A rank-one comparison for the transverse-field Ising model on a graph of five sites and six bonds

Each site has a spin ½ with Pauli matrices X, Y, Z, and a string is a product of these. Enclose the lowest eigenvalue E₀ of
  (a) H = −2Z₁Z₂ − 2Z₁Z₃ − 2Z₂Z₃ − 2Z₂Z₄ − 2Z₃Z₄ − 2Z₃Z₅ − 3X₁ − 2X₂ − 2X₃ − 3X₄ − 3X₅
  (b) H = Z₁Z₂ + Z₁Z₃ + 2Z₂Z₃ + Z₂Z₄ + 2Z₃Z₄ + 2Z₃Z₅ − 5X₁ − 5X₂ − 4X₃ − 5X₄ − 5X₅
  (c) H = 2Z₁Z₂ + 2Z₁Z₃ + Z₂Z₃ + Z₂Z₄ + Z₃Z₄ + Z₃Z₅ − 3X₁ − 3X₂ − 4X₃ − 4X₄ − 3X₅

Bounds, including intermediate ones, are rounded outwards (lower ones down, upper ones up). Percentages come from the rounded numbers as printed.

(a) Write H = T + V, with T the field. Flipping all spins changes neither. In the Z basis and in binary order from all up, with the first spin kept up, V = −12, −8, −4, 0, 4, 0, 4, 0, 0, 4, 0, 4, 8, 4, 0, −4. Adding the two minima gives E₀ ≥ −13 − 12 = −25.

By Perron–Frobenius the ground state is even under that flip, and an even excitation of T's ground state φ reverses at least two X's. In the even sector, T's lowest level is −13 and its next is Δ = 2(2 + 2) = 8 higher, so there T ≥ −5 − 8|φ⟩⟨φ|. With D = V + 13.25, this gives H + 18.25 ≥ D − Δ|φ⟩⟨φ|. As D is positive, the right side is nonnegative just when ⟨φ|D⁻¹|φ⟩ ≤ 1/Δ, and φ weights all configurations equally. Counting equal values of V together, 16⟨φ|D⁻¹|φ⟩ is
  1/1.25 + 1/5.25 + 2/9.25 + 6/13.25 + 5/17.25 + 1/21.25 ≤ 1.9965 ≤ 16/8,
which proves E₀ ≥ −18.25.

For an upper bound, take these blocks side by side (unnormalized, with Z = 1 on ↑):
  3|↑⟩ + |↓⟩ on site 1, with ⟨X₁⟩ = 3/5, ⟨Z₁⟩ = 4/5
  5|↑⟩ + |↓⟩ on site 2, with ⟨X₂⟩ = 5/13, ⟨Z₂⟩ = 12/13
  6|↑⟩ + |↓⟩ on site 3, with ⟨X₃⟩ = 12/37, ⟨Z₃⟩ = 35/37
  3|↑⟩ + |↓⟩ on site 4, with ⟨X₄⟩ = 3/5, ⟨Z₄⟩ = 4/5
  2|↑⟩ + |↓⟩ on site 5, with ⟨X₅⟩ = 4/5, ⟨Z₅⟩ = 3/5
A term's mean is the product of its parts' means in the blocks. This gives ⟨H⟩ = −2·(4/5)·(12/13) − 2·(4/5)·(35/37) − 2·(12/13)·(35/37) − 2·(12/13)·(4/5) − 2·(35/37)·(4/5) − 2·(35/37)·(3/5) − 3·(3/5) − 2·(5/13) − 2·(12/37) − 3·(3/5) − 3·(4/5) ≤ −16.2802.

Hence −18.25 ≤ E₀ ≤ −16.2802, a gap of 60% of the trial energy's depth below the lowest level of the field alone (at −13). Numerically (uncertified) E₀ ≈ −16.6997, so the lower bound has 79% of the slack.

(b) Now V = 9, 5, 3, −1, −5, −1, −3, 1, 1, −3, −1, −5, −5, −1, 1, 5. Adding the two minima gives E₀ ≥ −24 − 5 = −29.

In the even sector, T's lowest level is −24 and its next is Δ = 2(4 + 5) = 18 higher, so there T ≥ −6 − 18|φ⟩⟨φ|. With D = V + 18.75, this gives H + 24.75 ≥ D − Δ|φ⟩⟨φ|. Then 16⟨φ|D⁻¹|φ⟩ is
  3/13.75 + 2/15.75 + 4/17.75 + 3/19.75 + 1/21.75 + 2/23.75 + 1/27.75 ≤ 0.8887 ≤ 16/18,
which proves E₀ ≥ −24.75.

For an upper bound, start from the state with X₁ = X₂ = X₃ = X₄ = X₅ = 1. With c = cos θ and s = sin θ, U = exp(iθG/2) has U†PU = cP + i·sPG if P anticommutes with G. Apply U in turn for
  G = Y₃Z₅, c₁ = 40/41, s₁ = −9/41
  G = Z₃Y₄, c₂ = 40/41, s₂ = −9/41
  G = Z₂Y₃, c₃ = 40/41, s₃ = −9/41
Only products of the fixed strings have nonzero means in the starting state, so ⟨Z₁Z₂⟩ = ⟨Z₁Z₃⟩ = ⟨Z₂Z₄⟩ = 0, ⟨Z₂Z₃⟩ = c₁c₂s₃ = −14400/68921, ⟨Z₃Z₄⟩ = s₂c₃ = −360/1681, ⟨Z₃Z₅⟩ = s₁c₃ = −360/1681, ⟨X₁⟩ = 1, ⟨X₂⟩ = c₃ = 40/41, ⟨X₃⟩ = c₁c₂c₃ = 64000/68921, ⟨X₄⟩ = c₂ = 40/41, ⟨X₅⟩ = c₁ = 40/41. This gives ⟨H⟩ = 2·(−14400/68921) + 2·(−360/1681) + 2·(−360/1681) − 5 − 5·(40/41) − 4·(64000/68921) − 5·(40/41) − 5·(40/41) ≤ −24.6230.

Hence −24.75 ≤ E₀ ≤ −24.6230, a gap of 20% of the trial energy's depth below the lowest level of the field alone (at −24). Numerically E₀ ≈ −24.7346, so the upper bound has 88% of the slack.

(c) Now V = 8, 6, 4, 2, −2, 0, −2, 0, 0, −2, 0, −2, −6, −4, −2, 0. Adding the two minima gives E₀ ≥ −17 − 6 = −23.

In the even sector, T's lowest level is −17 and its next is Δ = 2(3 + 3) = 12 higher, so there T ≥ −5 − 12|φ⟩⟨φ|. With D = V + 12.88, this gives H + 17.88 ≥ D − Δ|φ⟩⟨φ|. Then 16⟨φ|D⁻¹|φ⟩ is
  1/6.88 + 1/8.88 + 5/10.88 + 5/12.88 + 1/14.88 + 1/16.88 + 1/18.88 + 1/20.88 ≤ 1.3331 ≤ 16/12,
which proves E₀ ≥ −17.88.

For an upper bound, take these blocks side by side:
  3|↑↑↑⟩ + 4|↑↑↓⟩ + 4|↑↓↑⟩ + 5|↑↓↓⟩ + 5|↓↑↑⟩ + 4|↓↑↓⟩ + 4|↓↓↑⟩ + 3|↓↓↓⟩ on sites 1, 2 and 3, with ⟨X₁⟩ = 31/33, ⟨X₂⟩ = ⟨X₃⟩ = 32/33, ⟨Z₂⟩ = ⟨Z₃⟩ = 0, ⟨Z₁Z₂⟩ = ⟨Z₁Z₃⟩ = −8/33, ⟨Z₂Z₃⟩ = 1/33
  |↑⟩ + |↓⟩ on site 4, with ⟨X₄⟩ = 1, ⟨Z₄⟩ = 0
  |↑⟩ + |↓⟩ on site 5, with ⟨X₅⟩ = 1, ⟨Z₅⟩ = 0
This gives ⟨H⟩ = 2·(−8/33) + 2·(−8/33) + 1/33 − 3·(31/33) − 3·(32/33) − 4·(32/33) − 4 − 3 = −193/11 ≤ −17.5454.

Hence −17.88 ≤ E₀ ≤ −17.5454, a gap of 61% of the trial energy's depth below the lowest level of the field alone (at −17). Numerically E₀ ≈ −17.7763, so the upper bound has 69% of the slack.